The magnetization curve of the spin-1 XXZ chain

Each site n ∈ ℤ has a spin Sₙ of length 1 (ħ = 1), and

H = H₀ − h Sᶻ_total, with H₀ = Σₙ [SˣₙSˣₙ₊₁ + SʸₙSʸₙ₊₁ + 0.5 SᶻₙSᶻₙ₊₁].

Bound M, the ground state's Sᶻ per site, for h ≥ 0.

Bounds on energies, M and h are rounded outwards (lower ones down, upper ones up). Widths come from the printed bounds.

Let e(h) be the ground-state energy per site. At h = 1.75, the translates of

K = 0.1 (Sˣ₁Sˣ₂ + Sʸ₁Sʸ₂) + 0.4 (Sˣ₂Sˣ₃ + Sʸ₂Sʸ₃) + 0.4 (Sˣ₃Sˣ₄ + Sʸ₃Sʸ₄) + 0.1 (Sˣ₄Sˣ₅ + Sʸ₄Sʸ₅) + 0.15 Sᶻ₁Sᶻ₂ + 0.1 Sᶻ₂Sᶻ₃ + 0.1 Sᶻ₃Sᶻ₄ + 0.15 Sᶻ₄Sᶻ₅ − 0.15 Sᶻ₁ − 0.45 Sᶻ₂ − 0.55 Sᶻ₃ − 0.45 Sᶻ₄ − 0.15 Sᶻ₅

add up to H. The lowest sectors of K begin at −1.599 for total Sᶻ = 1 (45 states), −1.657 for 2 (30), −1.663 for 3 (15) and −1.564 for 4 (5). So e(1.75) ≥ −1.663.

Below, L ≤ e comes in the same way from clusters of up to seven spins, with optimized weights. These are separate certificates, which are not printed, and L(1.75) = −1.643 improves on the bound from K. A matrix-product state with ⟨H₀⟩ ≤ ε and magnetization m (both rounded safely) gives e ≤ U = ε − hm, rounded up. Reversing all spins shows that M ≥ 0 for h > 0. A ground state at h is a trial state at h′, so (h′ − h)M ≤ U(h) − L(h′), and the best h′ on each side gives the last column. A cluster certificate proves M = 1 for h > 3.001.

h | ε | m | U | L | proved M
0 | −1.2248 | 0 | −1.2248 | −1.247 | within ±0.11
0.25 | −1.2168 | 0.0567 | −1.2309 | −1.253 | 0 to 0.17
0.5 | −1.1923 | 0.1221 | −1.2533 | −1.276 | 0.01 to 0.24
0.75 | −1.1501 | 0.1895 | −1.2922 | −1.313 | 0.07 to 0.30
1 | −1.0889 | 0.2594 | −1.3483 | −1.37 | 0.14 to 0.38
1.25 | −1.007 | 0.3321 | −1.4221 | −1.442 | 0.21 to 0.45
1.5 | −0.9027 | 0.4079 | −1.5145 | −1.534 | 0.29 to 0.52
1.75 | −0.7744 | 0.4868 | −1.6263 | −1.643 | 0.36 to 0.60
2 | −0.6219 | 0.5682 | −1.7583 | −1.776 | 0.46 to 0.66
2.25 | −0.4464 | 0.6507 | −1.9104 | −1.923 | 0.53 to 0.76
2.5 | −0.2479 | 0.7343 | −2.0836 | −2.098 | 0.64 to 0.81
2.75 | −0.0105 | 0.8246 | −2.2781 | −2.286 | 0.72 to 0.89
3 | 0.50001 | 1 | −2.49999 | −2.50001 | 0.85 to 1
3.25 | 0.5 | 1 | −2.75 | −2.75 | 1

The trial magnetization rises at every step of this grid until it saturates.

At h = 1.5, the rows 1.25 and 1.75 give (−1.442 + 1.5145)/0.25 ≤ M ≤ (−1.5145 + 1.643)/0.25. That interval depends on the cluster as follows. The row S₁…S₅ beats the −1.663 of K on the same cluster, because K has simple weights in place of the optimal ones.

cluster | L(1.25) | L(1.75) | M(1.5) | width, as a part of saturation | time
S₁S₂ | −1.687 | −1.87501 | 0 to 1 | 100% | 0.02 s
S₁S₂S₃ | −1.559 | −1.726 | 0 to 0.85 | 85% | 0.03 s
S₁…S₄ | −1.479 | −1.684 | 0.14 to 0.68 | 54% | 0.08 s
S₁…S₅ | −1.459 | −1.658 | 0.22 to 0.58 | 36% | 0.2 s
S₁…S₆ | −1.451 | −1.652 | 0.25 to 0.55 | 30% | 0.7 s
up to 7 spins | −1.442 | −1.643 | 0.29 to 0.52 | 23% | 2 s

The rounded table can't prove an exactly flat plateau, but it limits how wide one can be. A state of magnetization M has ⟨H₀⟩ ≥ L + hM for every row of the first table. To be a ground state it must lie at or below every trial energy, which is possible only between the fields listed here for chosen values of M.

M | ⟨H₀⟩ ≥ | lowest h | highest h
0 | −1.247 | 0 | (−1.1923 + 1.247)/0.1221 ≤ 0.45
1/2 | −0.768 | (−0.768 + 0.9027)/(0.5 − 0.4079) ≥ 1.46 | (−0.4464 + 0.768)/(0.6507 − 0.5) ≤ 2.14